Bounds on the magnetization curve of the spin-1/2 Heisenberg antiferromagnet on the stacked honeycomb lattice, J = (1, 1/2)

Spins 1/2 sit on the infinite stacked honeycomb lattice (identical layers directly above each other). Its 3D cell has two sites (A1, A2), and A2(−1,0,0) is A2 shifted by (−1,0,0) cells. Each cell's five bonds form two symmetry classes:
class 1, J₁ = 1: A1–A2, A1–A2(−1,0,0), A1–A2(0,−1,0) (in a layer, making sheets)
class 2, J₂ = 1/2: A1–A1(0,0,1), A2–A2(0,0,1) (between layers, making chains)
H = Σ J Sᵢ·Sⱼ − h Σ Sᶻᵢ counts each bond once, with ħ = 1. Bound the ground-state energy per site e at every h ≥ 0, and the field h* at which all spins become polarized.

Decimal bounds and ranges are rounded outwards (lower ends down, upper ends up). Gaps come from the rounded bounds.

Let c₁, c₂ be the mean of ⟨S·S⟩ over each class, and m that of ⟨Sᶻ⟩. Then e = (3/2)c₁ + (1/2)c₂ − hm. A piece with total spin T has Tᶻ ≤ T, so any rising line under its levels, plotted against T, is an operator inequality in Tᶻ. Averaged over the piece's symmetry copies, it holds for these means in any state. S₁, S₂, … are a piece's spins as listed, and a sum of spins shares its letter with its quantum number.

The bond A1–A2 has levels −3/4, 1/4 at T = 0, 1, so c₁ ≥ max[−3/4, 2m − 3/4].
The bond A1–A1(0,0,1) likewise gives c₂ ≥ max[−3/4, 2m − 3/4].
(a) On the four-arm star {A1, A2, A1(0,0,1), A2(−1,0,0), A2(0,−1,0)}, K = S₂+S₃+S₄+S₅ and T = S₁+K give S₁·K = (1/2)T(T+1) − (1/2)K(K+1) − 3/8. Its lowest level for each T is −1, −3/2, 1 at T = 1/2, 3/2, 5/2, and Tᶻ averages to 5m. So
  3c₁ + c₂ ≥ max[−3/2, (25/2)m − 21/4].
(b) On the square {A1, A2(0,0,1), A2, A1(0,0,1)} (opposite corners first), K = S₁+S₂, L = S₃+S₄ and T = K+L give K·L = (1/2)T(T+1) − (1/2)L(L+1) − (1/2)K(K+1). Its lowest level for each T is −2, −1, 1 at T = 0, 1, 2, and Tᶻ averages to 4m. So
  2c₁ + 2c₂ ≥ max[−2, 4m − 2, 8m − 3].

Minimizing e under these, with c₁ ≤ 1/4, c₂ ≤ 1/4 and |m| ≤ 1/2, gives a broken line:
h | optimal c₁, c₂ | optimal m | e ≥
0 to 3 | −5/12, −1/4 | 1/6 | −3/4 − (1/6)h
3 to 4 | −1/4, −1/4 | 1/4 | −1/2 − (1/4)h
above 4 | 1/4, 1/4 | 1/2 | 1/2 − (1/2)h
As e is concave in h, and its slope is at least −1/2, only the corners need proof, each by a positive combination of the inequalities:
  h = 0: e = (1/2)(3c₁ + c₂) ≥ −3/4
  h = 3: e = (c₁ − 2m) + (1/2)(c₁ + c₂ − 2m) ≥ −3/4 − 1/2 = −5/4
  h = 4: e = (3/2)(c₁ − 2m) + (1/2)(c₂ − 2m) ≥ −9/8 − 3/8 = −3/2

Trial states give upper bounds. In the cone state the spins have azimuth 0° at A1, 180° at A2, advancing by 0°, 0° and 180° per cell along the axes, and one polar angle θ. So e ≤ −(1/2) sin²θ + (1/2) cos²θ − (1/2)h cos θ, which is least at cos θ = (1/4)h, up to 1.
State 1 has all spins up: c₁ = 1/4, c₂ = 1/4 and m = 1/2, so e ≤ 1/2 − (1/2)h.

The pieces are added one at a time below. Gaps are relative to 0.500, the size of the trial energy at h = 0. The last column is what the inequalities allow once e is at most the trial energy, before that is rounded.
h | e ≥ from bonds | with (a) | with (b) | e ≤ | gap | m over its saturated value
0 | −1.500 | −0.750 | −0.750 | −0.500 (cone) | 50% | ≤ 0.50
1 | −1.500 | −0.938 | −0.917 | −0.562 (cone) | 71% | ≤ 0.63
2 | −1.500 | −1.125 | −1.084 | −0.750 (cone) | 67% | ≤ 0.75
3 | −1.500 | −1.313 | −1.250 | −1.062 (cone) | 38% | 0.20 to 0.88

Above h = 4 the lower bound equals the polarized state's energy, so h* ≤ 4. The cone is lower than that state up to h = 4. So h* = 4 exactly.